Ground-state energy in 4 dimensions of matter with the Gaussian core exp(−3r²)

Identical classical particles lie in 4 dimensions at mean density 1, with the pair energy v(r) = exp(−3r²). Bound e₀, the infimum of the energy per particle e over all periodic configurations, with any cell and any number of particles in it.

Bounds are rounded outwards (lower ones down, upper ones up). Gaps come from the printed bounds.

Write v = s + w with s ≥ 0 and ŵ ≥ 0. This Gaussian has v̂(0) = (π/3)² = 1.097, more than v(0) = 1, so take w = v and s = 0. Poisson summation gives
e = b + ½ Σ n s(r) + ½ Σ m ŵ(k),
where n is the mean number of partners at distance r, m ≥ 0 is the Bragg intensity at |k| > 0 (1 for each reciprocal vector of a lattice), and transforms use exp(−2πik·x). Both sums are nonnegative, as in Onsager's argument, so e₀ ≥ b = [ŵ(0) − w(0)]/2 ≈ (1.096623 − 1)/2, which rounds down to 0.048311.

Crystals, with the nonzero sum taken over all shells and its tail bounded:
crystal | first two r (n) | first two k (m) | ½ Σ m ŵ | e, at most
D₄ | 1.189 (24), 1.682 (24) | 1.189 (24), 1.682 (24) | 0.12674 | 0.17506
A₄* | 1.094 (10), 1.34 (20) | 1.156 (20), 1.636 (30) | 0.137158 | 0.18547
A₄ | 1.156 (20), 1.636 (30) | 1.094 (10), 1.34 (20) | 0.13767 | 0.18599
ℤ⁴ | 1 (8), 1.414 (24) | 1 (8), 1.414 (24) | 0.182638 | 0.23095

The sums can't both be small. For any radial Schwartz function g, Σ n g(r) − Σ m ĝ(k) = ĝ(0) − g(0), so g ≤ s and ĝ ≥ −ŵ give Cohn and Kumar's bound e₀ ≥ b + [ĝ(0) − g(0)]/2. One shell, the same in r and k, satisfies this identity for every cubic in x = πr² times e⁻ˣ if x² − 6x + 6 = 0 and n = m = eˣ/(x − 1). The larger root is x = 4.732, so r = 1.2273 and n = 30.42. A cubic can thus gain at most (30.42/2)(0 + 0.007726), which rounds up to 0.118. With x = πr² and y = πk², the transform takes x, x², x³ times e⁻ˣ to 2 − y, 6 − 6y + y², 24 − 36y + 12y² − y³ times e⁻ʸ. So
g = (−0.582 + 0.0569x + 0.0538x² − 0.00843x³) e⁻ˣ has
ĝ = (−0.34772 − 0.07622y − 0.04736y² + 0.00843y³) e⁻ʸ.
Interval arithmetic proves both inequalities for this pair, which gains 0.11714: e₀ ≥ 0.1654.

Optimized polynomials, verified in the same way. Gaps are relative to the upper bound. The shells (uncertified) are the first with a weight over 0.001 in the relaxed optimum, the cheapest n, m ≥ 0 that obey Poisson's formula to that degree. No configuration need have them.
degree | r (n) | k (m) | lower bound | gap | seconds
3 | 1.227 (30.4) | 1.227 (30.4) | 0.16582 | 5.3% | 0.09
7 | 1.207 (26.9), 1.938 (101) | 1.207 (26.9), 1.938 (101) | 0.17119 | 2.2% | 0.1
11 | 1.204 (26.5), 1.904 (83.1) | 1.204 (26.5), 1.904 (83.1) | 0.17168 | 1.9% | 0.2
19 | 1.204 (26.4), 1.891 (76.1) | 1.204 (26.4), 1.891 (76.1) | 0.17183 | 1.8% | 0.2
31 | 1.204 (26.4), 1.89 (75.7) | 1.204 (26.4), 1.89 (75.7) | 0.17184 | 1.8% | 0.4
So 0.17184 ≤ e₀ ≤ 0.17506.

On the D₄ crystal, the slack n (s − g)/2 or m (ŵ + ĝ)/2 of the last g is shared as 4.1% at r = 1.189, 38.1% at r = 1.682, 6.7% at r = 2.06, 4.4% at k = 1.189, 39.1% at k = 1.682, 6.8% at k = 2.06 and 0.8% farther out.

With the g of degree 31, Σ n (s − g) is at most twice the gap of 0.00322 in any configuration at least as good as the best crystal here. For r ≤ 0.95, s − g ≥ 0.0097, so a particle averages at most 0.67 partners there, where an ideal gas has 4.0.